Bound states of a network with five attractive vertices and one lead

The wires are AB, AD, DE, DF, EG, FI, HI, IJ, IL, JK, JM of length 1; BC, EH, LN of length 2. A half-infinite lead starts at G. A continuous ψ has the energy ∫ψ′² + Σαψ(vertex)², with α = −1 at B and G; α = −1/2 at A, I and K; α = 0 at C, D, M and N; α = 1 at F, H and J; α = 3 at E and L. Count the levels λ = −κ² below the continuum, and bound them.

Bounds on λ and κ are rounded outwards (lower ones down, upper ones up), and for the supersolution κ coth κℓ is rounded down and κ/sinh κℓ up. Percentages and factors come from the printed bounds, and are rounded up.

For given vertex values, named after the vertices, the least energy is approached with ψ linear on the wires and nearly constant on the leads:

3A²/2 + B²/2 + C²/2 + 3D² + 11E²/2 + 3F² + 5H²/2 + 7I²/2 + 4J² + K²/2 + 9L²/2 + M² + N²/2 − 2AB − 2AD − BC − 2DE − 2DF − 2EG − EH − 2FI − 2HI − 2IJ − 2IL − 2JK − 2JM − LN
= (1/2)(C − B)² + (1/2)(K − 2J)² + (M − J)² + (J − I)² + (1/2)(N − L)² + 4(L − I/4)² + (3/2)(A − 2B/3 − 2D/3)² − (2/3)(B + D)² + 3(D − E/3 − F/3)² + (8/3)(F − E/8 − 3I/8)² + (5/2)(H − E/5 − 2I/5)² + (59/40)(I − 13E/59)² + (1169/236)(E − 236G/1169)² − (236/1169)G².

With two negative squares, there are exactly two negative levels.

Cutting every wire at its midpoint lowers all levels, and forcing ψ = 0 at a vertex's neighbours raises the lowest. Either way, each attractive vertex is left at the centre of a star, whose κ solves one equation.

vertex | cut star | pinned star
A | κ[2 tanh(κ/2)] = 1/2, κ ≤ 0.723 | unbound: Σ1/ℓ = 2 ≥ 1/2
B | κ[tanh(κ/2) + tanh(κ)] = 1, κ ≤ 0.888 | unbound: Σ1/ℓ = 3/2 ≥ 1
G | κ[1 + tanh(κ/2)] = 1, κ ≤ 0.739 | unbound: Σ1/ℓ = 1 ≥ 1
I | κ[4 tanh(κ/2)] = 1/2, κ ≤ 0.506 | unbound: Σ1/ℓ = 4 ≥ 1/2
K | κ[tanh(κ/2)] = 1/2, κ ≤ 1.044 | unbound: Σ1/ℓ = 1 ≥ 1/2

So λ₁ ≥ −1.09. No pinned star binds, though the network does.

For given vertex values, the least energy plus κ²∫ψ² is a quadratic form. Its matrix Q has the diagonal α + κ×(leads) + Σκ coth κℓ and the off-diagonals −κ/sinh κℓ. At κ = 0.61, (κ coth κℓ, κ/sinh κℓ) is (1.121, 0.941) for ℓ = 1; (0.726, 0.395) for ℓ = 2. Rounded down and applied to (40, 60, 33, 14, 3, 5, 4, 2, 3, 2, 4, 1, 2, 1), Q gives

A: 1.742×40 − 0.941×(60 + 14) = 0.046
B: 0.847×60 − 0.941×40 − 0.395×33 = 0.145
C: 0.726×33 − 0.395×60 = 0.258
D: 3.363×14 − 0.941×(40 + 3 + 5) = 1.914
E: 5.968×3 − 0.941×(14 + 4) − 0.395×2 = 0.176
F: 3.242×5 − 0.941×(14 + 3) = 0.213
G: 0.731×4 − 0.941×3 = 0.101
H: 2.847×2 − 0.395×3 − 0.941×3 = 1.686
I: 3.984×3 − 0.941×(5 + 2 + 2 + 1) = 2.542
J: 4.363×2 − 0.941×(3 + 4 + 2) = 0.257
K: 0.621×4 − 0.941×2 = 0.602
L: 4.847×1 − 0.941×3 − 0.395×1 = 1.629
M: 1.121×2 − 0.941×2 = 0.36
N: 0.726×1 − 0.395×1 = 0.331

Such a positive vector with no negative row (a supersolution) makes Q positive semidefinite, so λ₁ ≥ −0.3721. In general Q has one negative pivot for each level below −κ². Take the pivots from A to N.

At κ = 0.603 they are 1.74, 0.329, 0.244, 0.501, 4.19, 0.718, 0.289, 2.65, 0.950, 3.42, 0.359, 3.47, 0.615, 0.672, and at 0.602 the negative one is G's −0.19, so −0.3637 ≤ λ₁ ≤ −0.3624.
At κ = 0.185 they are 1.52, −0.115, 2.60, 3.12, 5.23, 2.69, 0.0059, 1.01, 1.28, 3.26, 0.208, 3.31, 0.166, 0.406, and at 0.184 the negative ones are B's −0.12 and I's −0.13, so −0.03423 ≤ λ₂ ≤ −0.03385.

Against those upper bounds, κ² of the deepest cut stars overstates the binding energies by at most a factor of 3.1 and a factor of 24, and the supersolution, with κ set just above the numerical ground state's, overstates the first by at most 2.7%.